A sum of squares for a Heisenberg magnet on an infinite decorated chain of three sites per cell

Site i has spin sᵢ and spin vector Sᵢ (ħ = 1). H is the sum of h over all shifts of the site numbers by multiples of 3. Enclose the ground-state energy per cell, e₀, for
  h = 2S₁·S₃ + 2S₂·S₃ + S₂·S₄ + S₃·S₆, with all spins 1/2

Bounds are rounded outwards (lower ones down, upper ones up). Percentages come from the rounded numbers as printed.

The aim is to write the energy as a constant plus squares A†A, whose means cannot be negative. Write [i j] for 4Sᵢ·Sⱼ. For spins ½, [i j]² = 3 − 2[i j] and [i j][j k] + [j k][i j] = 2[i k]. H is unchanged by shifts. Average the ground state over them, and write ≃ between operators that then have equal means. Let K = 4h = 2[1 3] + 2[2 3] + [2 4] + [3 6], and take
  A₁ = [2 3] − 4[2 6] − 2[3 6] − 2[4 6]
    A₁² = 75 + 14[2 3] − 16[3 6] − 36[2 6] − 4[2 3][4 6] + 16[2 4] + 8[3 4] − 8[4 6] ≃ 75 + 14[2 3] − 16[3 6] − 36[2 6] − 4[2 3][4 6] + 16[2 4] + 8[3 4] − 8[1 3]
  A₂ = 13 + [2 3] + 3[2 4] + 2[4 6]
    A₂² = 211 + 24[2 3] + 60[2 4] + 44[4 6] + 6[3 4] + 4[2 3][4 6] + 12[2 6] ≃ 211 + 24[2 3] + 60[2 4] + 44[1 3] + 6[3 4] + 4[2 3][4 6] + 12[2 6]
  A₃ = 19 + 4[1 3] + 4[2 3] + 3[3 6]
    A₃² = 484 + 120[1 3] + 120[2 3] + 96[3 6] + 32[1 2] + 24[1 6] + 24[2 6]
Let W = A₁² + A₂² + A₃², and compare it with the energy term by term:
operator | coefficient in W | in 80K
[1 3] | −8 + 44 + 120 = 156 | 160
[2 3] | 14 + 24 + 120 = 158 | 160
[2 4] | 16 + 60 = 76 | 80
[3 6] | −16 + 96 = 80 | 80
[2 6] | −36 + 12 + 24 = 0 | 0
[2 3][4 6] | −4 + 4 = 0 | 0
[3 4] | 8 + 6 = 14 | 0
[1 2] | 32 | 0
[1 6] | 24 | 0
1 | 75 + 211 + 484 = 770 | 0
So 80K ≃ W − 770 + 4[1 3] + 2[2 3] + 4[2 4] − 14[3 4] − 32[1 2] − 24[1 6]. As ⟨W⟩ ≥ 0 and each bracket is −3 or 1, 4e₀ ≥ (−770 − 12 − 6 − 12 − 14 − 32 − 24)/80 = −87/8 = −10.875.

For an upper bound, take the state, repeated every six sites, with
  S₁ + S₂ (spin 1) and S₃ coupled to spin 1/2 up, with scalar product −1 and ⟨S₁ᶻ⟩ = ⟨S₂ᶻ⟩ = 1/3, ⟨S₃ᶻ⟩ = −1/6
  S₆ and S₄ + S₅ (spin 1) coupled to spin 1/2 down, with scalar product −1 and ⟨S₄ᶻ⟩ = ⟨S₅ᶻ⟩ = −1/3, ⟨S₆ᶻ⟩ = 1/6
In a group of sites at its largest spin p, Sᵢ acts as sᵢ/p times the group's spin, and an inner bond gives sᵢsⱼ. The moments follow from a rule: if spins p and q are coupled to total spin S with Sᶻ = S, the first has the mean z component [S(S+1) + p(p+1) − q(q+1)]/(2S + 2). A bond between separate factors of the state gives ⟨Sᵢᶻ⟩⟨Sⱼᶻ⟩. Two cells give e₀ ≤ [2·(−1/2) + 2·(−1/2) + (1/3)·(−1/3) + (−1/6)·(1/6) + 2·(−1/2) + 2·(−1/2) + (−1/3)·(1/3) + (1/6)·(−1/6)]/2 = −77/36 ≤ −2.1388.

Hence −2.7188 ≤ e₀ ≤ −2.1388, a gap of 27% of the trial energy's depth below the spectrum's mean (at 0). A ring of 12 sites gives −2.439 (uncertified).